Density-matrix conditions for 1,4-dihydropyrazine in the Pariser–Parr–Pople model

The molecule is C₄H₆N₂, with the SMILES C1=CNC=CN1. Its six heavy atoms, numbered in that order, have one π orbital each, and the six bonds are 1–2–3–4–5–6 and 1–6. The Hamiltonian is H = −t Σ hᵢⱼ + Σ εᵢnᵢ + U Σ nᵢ↑nᵢ↓ + Σ Vᵢⱼ(nᵢ − zᵢ)(nⱼ − zⱼ), where hᵢⱼ = Σσ (c†ᵢσ cⱼσ + h.c.) hops along a bond. Here t = 2.4 eV and U = 11.13 eV. The site energy εᵢ is −10 eV on nitrogens 3 and 6, and 0 elsewhere. The core charge zᵢ is 2 on atoms 3 and 6, and 1 elsewhere. The geometry is idealized as flat, with bonds of 1.4 Å and regular rings. The last sum has each pair of atoms once. At r Å apart, Vᵢⱼ is the Mataga–Nishimoto form U/(1 + Ur/14.4) rounded to 0.01 eV, which at the shortest distances gives 5.35 eV at 1.40 Å, 3.87 eV at 2.425 Å and 3.52 eV at 2.80 Å.

We bound E₀, the lowest energy of this finite lattice model with eight π electrons and any spin, by minimizing ⟨H⟩ under conditions that every two-electron density matrix obeys. The dual solutions are verified in interval arithmetic.

Bounds are rounded outwards (lower ones down, upper ones up). Gaps, gains and their percentages come from the printed numbers, and those marked ≤ are rounded up.

The Hückel levels are −11.295, −10.868, −2.400, −1.105, 2.400 and 3.268 eV, so eight free electrons close a shell below a gap of 3.505 eV. The best determinant found, which breaks spin symmetry with |n↑ − n↓| up to 0.56, gives E₀ ≤ −25.2667 eV and a numerical eigenvector of spin 0 over 225 determinants gives E₀ ≤ −26.3493 eV, a correlation energy of 1.0826 eV.

Averaged over spin rotations and the four permutations of the atoms that preserve H, the one- and two-electron density matrices have 117 distinct entries, which fix ⟨H⟩ and are tied by ⟨Σnᵢ⟩ = 8 and ⟨c†c(Σnᵢ − 8)⟩ = 0. Condition D asks for ⟨A†A⟩ ≥ 0 for every combination A of products cc, which gives blocks of 21 singlet and 15 triplet pairs. Alone, it lets all 28 electron pairs take the ground state of two electrons with the one-body terms divided by 7, after the products of charges are expanded. That energy is at least −7.0457 eV for a singlet and −7.0336 eV for a triplet, so E₀ ≥ 113.32 + 28×(−7.0457) = −83.9596 eV. This puts 4.43 electrons in one orbital.

Q does the same for c†c†, and G for c†c less a constant, with 36 charge and 36 spin operators. T1 and T2 ask for ⟨A†A + AA†⟩ ≥ 0 with A made of ccc or of c†cc, in which three-electron terms cancel; T2 has 216 spin-½ and 90 spin-3/2 operators. Symmetry splits the blocks further.

conditions | largest block | seconds | E₀ ≥ | gap/correlation energy
DQ | 8 | 0.08 | −27.137 | 73%
DG | 10 | 0.1 | −26.720 | 34%
DQG | 10 | 0.2 | −26.3836 | 3.2%
DQG + T1 | 18 | 0.3 | −26.3642 | 1.4%
DQG + T2 terms within a bond | 11 | 0.2 | −26.3836 | 3.2%
DQG + T2 terms on any two atoms | 26 | 0.3 | −26.3771 | 2.6%
DQG + T1 + T2 | 56 | 1.3 | −26.3514 | 0.19%

The optima found violate the missing conditions by these lowest eigenvalues, for A with a unit vector of coefficients over distinct products of spin orbitals.

optimum | Q (singlet, triplet) | G (charge, spin) | T1 (spin ½, 3/2) | T2 (spin ½, 3/2)
D | −3.0, −3.0 | −12, −13 | −3.0, −3.0 | −13, −13
DQ | imposed | −0.46, −0.031 | −0.21, −0.016 | −0.46, −0.22
DG | −0.087, −0.027 | imposed | −0.060, −0.021 | −0.091, −0.048
DQG | imposed | imposed | −0.0068, −0.0070 | −0.012, −0.013
DQG + T1 | imposed | imposed | imposed | −0.0015, −0.0012

A most violated T2 operator at the DQG optimum has 0%, 45% and 55% of its weight on one, two and three atoms. Of the 0.0322 eV that T1 and T2 gain together, T1 alone brings 60% and T2 within bonds 0%. Taking one block out of DQG lowers its unrounded bound (in eV) by 0.578 for G's charge block, 0.200 for Q's singlets, 0.064 for G's spin block, 0.009 for D's singlets and 0.009 for Q's triplets, and by under 0.001 for D's triplets. Some of the uncertified optimal moments compare with the symmetry-averaged trial state's as follows.

moment | DQ | DQG | all five | trial state
⟨n₁⟩ | 1.114 | 1.093 | 1.089 | 1.089
⟨n₃⟩ | 1.772 | 1.815 | 1.822 | 1.822
⟨n₁↑n₁↓⟩ | 0.184 | 0.190 | 0.189 | 0.189
⟨n₃↑n₃↓⟩ | 0.773 | 0.818 | 0.825 | 0.826
⟨h₁₂⟩ | 1.411 | 1.538 | 1.554 | 1.555
⟨h₁₆⟩ | 0.587 | 0.558 | 0.549 | 0.548
⟨S₁·S₂⟩ | −0.456 | −0.463 | −0.470 | −0.470
⟨S₁·S₆⟩ | −0.025 | −0.020 | −0.017 | −0.017
natural occupation 3 | 1.801 | 1.886 | 1.884 | 1.884
natural occupation 4 | 1.759 | 1.803 | 1.820 | 1.821
natural occupation 5 | 0.256 | 0.201 | 0.178 | 0.176
natural occupation 6 | 0.199 | 0.115 | 0.121 | 0.121

As the electron number N varies, the first three rungs give these lower bounds.

N | best determinant | trial spin | E₀ ≤ | DQ | DG | DQG | last gap/correlation energy
6 | −28.171 | 0 | −29.465 | −30.911 | −29.797 | −29.666 | 16%
7 | −29.361 | 1/2 | −30.425 | −31.801 | −31.278 | −30.714 | 27%
8 | −25.2667 | 0 | −26.3493 | −27.137 | −26.720 | −26.3836 | 3.2%
9 | −14.209 | 1/2 | −14.918 | −15.380 | −16.050 | −15.038 | 17%
10 | 1.83440 | 0 | 1.52502 | 1.52501 | 0.659 | 1.52501 | ≤0.01%